Adding strictly correlated electrons to 8 sites of a triangular lattice

A finite lattice model has any number of electrons, at most one per site. Along two unit vectors at 60°, the sites are A (3,0), B (2,1), C (1,2), D (2,2), E (0,3), F (1,3), G (2,3), H (1,4):

     A
    B
   C D
  E F G
     H

The Coulomb pair energy 120/r is rounded to w = 120, 69, 60, 45, 40, 35 at squared distances r² = 1, 3, 4, 7, 9, 12. For 0 ≤ x ≤ 1 the mean occupations are ρ = A 0.5, B x, C 0.4, D 0.7, E 0.8, F 0.8, G 0.4, H x. A plan is a mixture of configurations (lists of occupied sites) with these means, and V(x) is the least mean repulsion of any plan.

The pair energies are
    B   C   D   E   F   G   H
A 120  60  69  40  45  45  35
B     120 120  60  69  60  45
C         120 120 120  69  60
D              69 120 120  69
E                 120  60  69
F                     120 120
G                         120

Lower bounds. For a potential u on the sites, let c be the least of repulsion minus summed u over the 256 configurations. Averaging over a plan gives V(x) ≥ c + Σ u_i ρ_i(x), a line of slope u_B + u_H. Each u below is optimal at the stated x, and a configuration that attains c is in brackets.
1. At x = 0, u = (154, 235, 310, 318, 259, 324, 263, 212) has c = 394 − 986 = −592 (ACEG) and Σuρ = 995.2 + 447x, so V ≥ 403.2 + 447x.
2. At x = 1, u = (309, 465, 489, 507, 387, 512, 443, 386) has c = 1083 − 2479 = −1396 (ABCEGH) and Σuρ = 1601.4 + 851x, so V ≥ 205.4 + 851x.
3. Lines 1 and 2 cross at x ≈ 0.49, where u = (209, 314, 384, 424, 322, 429, 355, 303) has c = 711 − 1642 = −931 (ACDEH) and Σuρ = 1297.7 + 617x, so V ≥ 366.7 + 617x.
4. Lines 1 and 3 cross at x ≈ 0.21, where u = (204, 291, 366, 405, 309, 411, 344, 293) has c = 711 − 1577 = −866 (ACDEH) and Σuρ = 1245.5 + 584x, so V ≥ 379.5 + 584x.
5. Lines 2 and 3 cross at x ≈ 0.69, where u = (250, 362, 420, 429, 351, 458, 389, 332) has c = 739 − 1810 = −1071 (ABEFG) and Σuρ = 1396.1 + 694x, so V ≥ 325.1 + 694x.
6. Lines 1 and 4 cross at x ≈ 0.17, where u = (154, 235, 310, 355, 259, 361, 300, 249) has c = 459 − 1125 = −666 (ACFG) and Σuρ = 1065.5 + 484x, so V ≥ 399.5 + 484x.
7. Lines 3 and 4 cross at x ≈ 0.39, where u = (209, 304, 374, 414, 309, 416, 345, 290) has c = 711 − 1596 = −885 (ACDEH) and Σuρ = 1261.9 + 594x, so V ≥ 376.9 + 594x.
8. Lines 3 and 5 cross at x ≈ 0.54, where u = (250, 360, 389, 429, 322, 429, 360, 303) has c = 739 − 1721 = −982 (ABEFG) and Σuρ = 1325.7 + 663x, so V ≥ 343.7 + 663x.
9. Lines 2 and 5 cross at x ≈ 0.76, where u = (300, 432, 465, 474, 376, 483, 414, 362) has c = 1083 − 2349 = −1266 (ABCEGH) and Σuρ = 1520.6 + 794x, so V ≥ 254.6 + 794x.
10. Lines 4 and 7 cross at x = 0.26, where u = (208.5, 303.5, 374, 414, 309, 415.5, 345, 289.5) has c = 711 − 1595 = −884 (ACDEH) and Σuρ = 1261.25 + 593x, so V ≥ 377.25 + 593x.
11. Lines 3 and 7 cross at x ≈ 0.44, where u = (209, 304, 374, 414, 312, 419, 345, 293) has c = 711 − 1602 = −891 (ACDEH) and Σuρ = 1266.7 + 597x, so V ≥ 375.7 + 597x.
12. Lines 5 and 9 cross at x ≈ 0.71, where u = (295, 427, 465, 474, 376, 483, 414, 357) has c = 828 − 2084 = −1256 (ABCFG) and Σuρ = 1518.1 + 784x, so V ≥ 262.1 + 784x.
13. Lines 2 and 9 cross at x ≈ 0.86, where u = (309, 441, 465, 483, 376, 501, 432, 380) has c = 1083 − 2403 = −1320 (ABCEGH) and Σuρ = 1553 + 821x, so V ≥ 233 + 821x.
14. Lines 2 and 13 cross at x = 0.92, where u = (309, 459, 483, 501, 381, 506, 437, 380) has c = 1083 − 2449 = −1366 (ABCEGH) and Σuρ = 1582.8 + 839x, so V ≥ 216.8 + 839x.

Upper bounds. At both ends, and wherever the highest line changes, a plan attains it:
x = 0: 0.4 DEF + 0.2 ACFG + 0.2 ADEF + 0.1 ACEG + 0.1 CDEG costs 0.4·309 + 0.2·459 + 0.2·463 + 0.1·394 + 0.1·558 = 403.2.
Lines 1 and 6, x = 3.7/37 = 0.1: 0.3 ADEF + 0.2 ACFG + 0.2 DEF + 0.1 BEFG + 0.1 CDEG + 0.1 CDEH costs 0.3·463 + 0.2·459 + 0.2·309 + 0.1·489 + 0.1·558 + 0.1·507 = 447.9.
Lines 6 and 4, x = 20/100 = 0.2: 0.4 ADEF + 0.2 BEFG + 0.1 ACFG + 0.1 CDEG + 0.1 CDEH + 0.1 CDFH costs 0.4·463 + 0.2·489 + 0.1·459 + 0.1·558 + 0.1·507 + 0.1·609 = 496.3.
Lines 4 and 10, x = 2.25/9 = 0.25: 0.35 ADEF + 0.25 BEFG + 0.15 CDFH + 0.1 ACDEH + 0.1 CDEG + 0.05 ACFG costs 0.35·463 + 0.25·489 + 0.15·609 + 0.1·711 + 0.1·558 + 0.05·459 = 525.5.
Lines 10 and 7, x = 0.35: 0.25 BEFG + 0.2 ACDEH + 0.15 ADEF + 0.15 CDFH + 0.1 ADEFG + 0.1 BDEF + 0.05 ACFG costs 0.25·489 + 0.2·711 + 0.15·463 + 0.15·609 + 0.1·808 + 0.1·558 + 0.05·459 = 584.8.
Lines 7 and 11, x = 1.2/3 = 0.4: 0.3 BEFG + 0.2 ACDEH + 0.1 ACDFH + 0.1 ADEF + 0.1 ADEFG + 0.1 BDEF + 0.1 CDFH costs 0.3·489 + 0.2·711 + 0.1·818 + 0.1·463 + 0.1·808 + 0.1·558 + 0.1·609 = 614.5.
Lines 11 and 3, x = 9/20 = 0.45: 0.3 BEFG + 0.2 ACDEH + 0.15 ACDFH + 0.15 BDEF + 0.1 ADEFG + 0.05 ADEFH + 0.05 CDFH costs 0.3·489 + 0.2·711 + 0.15·818 + 0.15·558 + 0.1·808 + 0.05·756 + 0.05·609 = 644.35.
Lines 3 and 8, x = 23/46 = 0.5: 0.3 BEFG + 0.2 ACDEH + 0.2 ACDFH + 0.1 ADEFG + 0.1 BDEF + 0.1 BDEFH costs 0.3·489 + 0.2·711 + 0.2·818 + 0.1·808 + 0.1·558 + 0.1·861 = 675.2.
Lines 8 and 5, x = 18.6/31 = 0.6: 0.2 ACDEH + 0.2 ACDFH + 0.2 BDEFH + 0.2 BEFG + 0.1 ABEFG + 0.1 BDEFG costs 0.2·711 + 0.2·818 + 0.2·861 + 0.2·489 + 0.1·739 + 0.1·918 = 741.5.
Lines 5 and 12, x = 63/90 = 0.7: 0.3 BDEFH + 0.2 ABEFG + 0.2 ACDFH + 0.1 ACDEH + 0.1 BCEGH + 0.1 BDEFG costs 0.3·861 + 0.2·739 + 0.2·818 + 0.1·711 + 0.1·783 + 0.1·918 = 810.9.
Lines 12 and 9, x = 7.5/10 = 0.75: 0.45 BDEFH + 0.15 ABEFG + 0.1 ABCFG + 0.1 ACDEGH + 0.1 ACDFH + 0.05 ACDEH + 0.05 BCEGH costs 0.45·861 + 0.15·739 + 0.1·828 + 0.1·1125 + 0.1·818 + 0.05·711 + 0.05·783 = 850.1.
Lines 9 and 13, x = 21.6/27 = 0.8: 0.5 BDEFH + 0.1 ABCEGH + 0.1 ABCFG + 0.1 ABEFG + 0.1 ACDEGH + 0.1 ACDFH costs 0.5·861 + 0.1·1083 + 0.1·828 + 0.1·739 + 0.1·1125 + 0.1·818 = 889.8.
Lines 13 and 14, x = 16.2/18 = 0.9: 0.5 BDEFH + 0.1 ABCEGH + 0.1 ABCFG + 0.1 ABCFGH + 0.1 ABDEFH + 0.1 ACDEGH costs 0.5·861 + 0.1·1083 + 0.1·828 + 0.1·1208 + 0.1·1170 + 0.1·1125 = 971.9.
Lines 14 and 2, x = 11.4/12 = 0.95: 0.4 BDEFH + 0.15 ABCEGH + 0.15 ABCFGH + 0.15 ABDEFH + 0.05 ACDEGH + 0.05 BCDFH + 0.05 BDEFG costs 0.4·861 + 0.15·1083 + 0.15·1208 + 0.15·1170 + 0.05·1125 + 0.05·963 + 0.05·918 = 1013.85.
x = 1: 0.4 BDEFH + 0.2 ABCFGH + 0.2 ABDEFH + 0.1 ABCEGH + 0.1 BCDEGH costs 0.4·861 + 0.2·1208 + 0.2·1170 + 0.1·1083 + 0.1·1281 = 1056.4.
Mixing neighbouring plans attains it in between, so V is exact throughout. Its greatest sag below its end-to-end chord is 54.6, and relative to that the largest gap was 86% with 2 lines, 21% with 3 or 4, 11% with 5 to 8, 3.1% with 9 to 12 and 0.66% with 13.

At a kink two potentials are optimal, so their difference stops a combination of counts n from fluctuating:
x | slope | in every optimal plan
0.1 | 447 → 484 | n(DFGH) = 2
0.2 | 484 → 584 | 28n(BC) + 25n(ADEF) + 22n(GH) = 100, and also n(ABCDEFGH) = 4
0.25 | 584 → 593 | 25n(B) + 18n(D) + 16n(C) + 9n(AF) + 2n(G) − 7n(H) = 36
0.35 | 593 → 594 | n(ABFH) = 2
0.4 | 594 → 597 | n(EFH) = 2
0.45 | 597 → 617 | n(BCDEFGH) = 4
0.5 | 617 → 663 | 46n(B) + 41n(A) + 5n(CDG) = 51, and also n(AB) = 1
0.6 | 663 → 694 | 31n(C) + 29n(EFGH) + 2n(B) = 89, and also n(BC) = 1
0.7 | 694 → 784 | 13n(B) + 9n(ACD) + 5n(EFGH) = 37, and also n(ABCDEFGH) = 5
0.75 | 784 → 794 | n(ABH) = 2
0.8 | 794 → 821 | 2n(FGH) + n(ABD) = 6
0.9 | 821 → 839 | 18n(BCD) + 5n(EFG) = 46
0.95 | 839 → 851 | n(BCDEFGH) = 5
For any bias b between 484 and 584, V(x) − bx is least at x = 0.2. Of the slope's overall rise of 404, the kinks where the total number is sharp carry 100 at x = 0.2 (four electrons) and 90 at x = 0.7 (five electrons).